A donor in a parabolic dot

The confinement has ω_x = 0.25, ω_y = 0.5 and ω_z = 2. In effective atomic units and without spin, H = ½p² + 0.03125x² + 0.125y² + 2z² − 1/r. Enclose E, the lowest level with odd parity under x → −x, even parity under y → −y and odd parity under z → −z, in the 3D continuum.

Bounds, including intermediate ones, are rounded outwards (lower ones down, upper ones up). Gaps and percentages come from the printed numbers.

Expanded, H = H₀ − 1/r with H₀ = ½p² + 0.03125x² + 0.125y² + 2z². Its normal modes have Ω = 0.25 along x, with one quantum of 0.25 for the odd parity; Ω = 0.5 along y; Ω = 2 along z, with one quantum of 2 for the odd parity. So its spectrum in the sector starts at E₀ = 3.625.

Dropping the harmonic terms leaves the Coulomb level n = 3, so E ≥ −1/18. Giving 0.08p² to the attraction puts its level n = 3 at −(1/18)/0.16. Then H₀ − 0.08p² starts at 3.625·√0.84 ≥ 3.3223. Together, E ≥ 2.9750. From above, the trial function r² e^(−λr) with nℓ, abs(m) = 3d, 1 has ⟨H⟩ = 0.5λ² − (1/3)λ + 12.4375/λ², and λ = 2.3 gives E ≤ 4.2295.

To prove E ≥ ε, show that H − ε has no negative eigenvalue. For a share t of the kinetic energy, write H − ε = [t(p² + λ²)/2 − 1/r] + W. The bracket is diagonal in the Sturmians, which are Coulomb functions with the common exponent λ and ⟨1/r⟩ = 1. Its entries are tλn − 1, with n = radial nodes + ℓ + 1, so only the first few are negative. If W ≥ 0, then W ≥ WP(PWP)⁻¹PW for any projector P (Aronszajn), and with P on a few Sturmians that leaves a finite matrix. For one function φ, with w = ⟨s, Wφ⟩ on each Sturmian s, the determinant changes sign, so that one negative eigenvalue is lifted, if ⟨φ, Wφ⟩ + Σw²/(tλn − 1) < 0. Sturmians left out of a table have w = 0.

Take t = 0.114, λ = 2.5 and ε = 3.05. Then H₀ − 0.057p² starts at 3.625·√0.886 ≥ 3.4121. That is at least ε + tλ²/2 = 3.40625, so W ≥ 0. For the single Sturmian φ with nℓ, abs(m) = 3d, 1,
  Wφ = [6.645/r − 6.175 + 0.03125x² + 0.125y² + 2z²]φ.
The table has each operator's element between s and φ at λ = 1. By scaling, w is their sum with the weights −6.175/2.5 = −2.47, 0.03125/2.5³ = 0.002, 0.125/2.5³ = 0.008 and 2/2.5³ = 0.128, plus 6.645 for s = φ.
s (nℓ, abs(m)) | overlap | x² | y² | z² | w | tλn − 1 | w²/(tλn − 1)
3d, 1 | 3 | 18 | 6 | 18 | 1.623 | −0.145 | −18.17
4d, 1 | −√6/2 | −9√6 | −3√6 | −9√6 | 0.1004 | 0.14 | 0.07200
5d, 1 | 0 | 18√21/7 | 6√21/7 | 18√21/7 | 1.563 | 0.425 | 5.748
5g, 3 | 0 | 15√2/2 | −15√2/2 | 0 | −0.06364 | 0.425 | 0.0095
5g, 1 | 0 | −45√14/14 | −15√14/14 | 30√14/7 | 1.996 | 0.425 | 9.374
6d, 1 | 0 | −9√14/14 | −3√14/14 | −9√14/14 | −0.3191 | 0.71 | 0.1434
6g, 3 | 0 | −3√5/2 | 3√5/2 | 0 | 0.02012 | 0.71 | 5.7e-4
6g, 1 | 0 | 9√35/14 | 3√35/14 | −6√35/7 | −0.6313 | 0.71 | 0.5613
The last column and ⟨φ, Wφ⟩ = 1.623 add up to −0.64 < 0. That lifts the bracket's only negative entry, so E ≥ 3.05.

Now P takes all Sturmians with n ≤ N. The upper bound is Rayleigh–Ritz's in the same shells, with its own λ, and both are checked in interval arithmetic.
N | functions | λ | t | lower | upper | gap/binding | seconds, given λ
3 | 1 | 2.6 | 0.108 | 3.05 | 4.3 | 2.7 | 0.01
4 | 2 | 2.1 | 0.133 | 3.082 | 4.04 | 2.1 | 0.01
5 | 5 | 2.8 | 0.089 | 3.111 | 3.49 | 0.81 | 0.01
7 | 14 | 2.8 | 0.085 | 3.129 | 3.28 | 0.32 | 0.01
9 | 30 | 4 | 0.0486 | 3.146 | 3.207 | 0.13 | 0.02
12 | 70 | 3 | 0.0738 | 3.1564 | 3.172 | 0.033 | 0.04
16 | 168 | 4 | 0.0474 | 3.15860 | 3.1602 | 0.0034 | 0.1
22 | 440 | 4 | 0.04739 | 3.158939 | 3.158972 | 7.1e-5 | 2
The binding energy obeys 0.466028 ≤ E₀ − E ≤ 0.466061, and relative gaps use its lower end. The earlier lower bounds fall short of the best upper one by 690% (free atom), 39% (shared kinetic energy) and 23% (one-function projection).

Keeping only the lowest angular momenta, at N = 16 and the same λ, with t searched afresh:
max ℓ | its weight in ψ at N = 22 (uncertified) | lower | upper
2 | 0.6038 | 3.05 | 3.96
4 | 0.2761 | 3.119 | 3.43
6 | 0.0876 | 3.143 | 3.257
8 | 0.0242 | 3.1537 | 3.195
10 | 0.0063 | 3.1571 | 3.172

The best Ritz function's moments (uncertified), with the first trial's in brackets, are ⟨1/r⟩ ≈ 0.506 (0.767), ⟨x²⟩ ≈ 4.03 (1.13), ⟨y²⟩ ≈ 0.851 (0.378) and ⟨z²⟩ ≈ 0.737 (1.13).

Other levels, bounded the same way:
sector | level | lower | upper | level − E ≥ | ≤
even in x, even in y, even in z | 1 | 0.23400 | 0.23409 | −2.92498 | −2.92484
even in x, even in y, odd in z | 1 | 2.60744 | 2.60745 | −0.55154 | −0.55148
odd in x, even in y, even in z | 1 | 1.10428 | 1.10431 | −2.05470 | −2.05462

The sector's lowest level of H + gz² is concave in g, and its slope is the mean ⟨z²⟩. So the chords between lower bounds at ±g and E ≤ 3.158972 enclose that mean.
g | lower at g | lower at −g | mean ≥ | ≤
0.009 | 3.165552 | 3.152292 | 0.731 | 0.743
0.0009 | 3.159601 | 3.158275 | 0.698 | 0.775
0.00009 | 3.159005 | 3.158873 | 0.36 | 1.10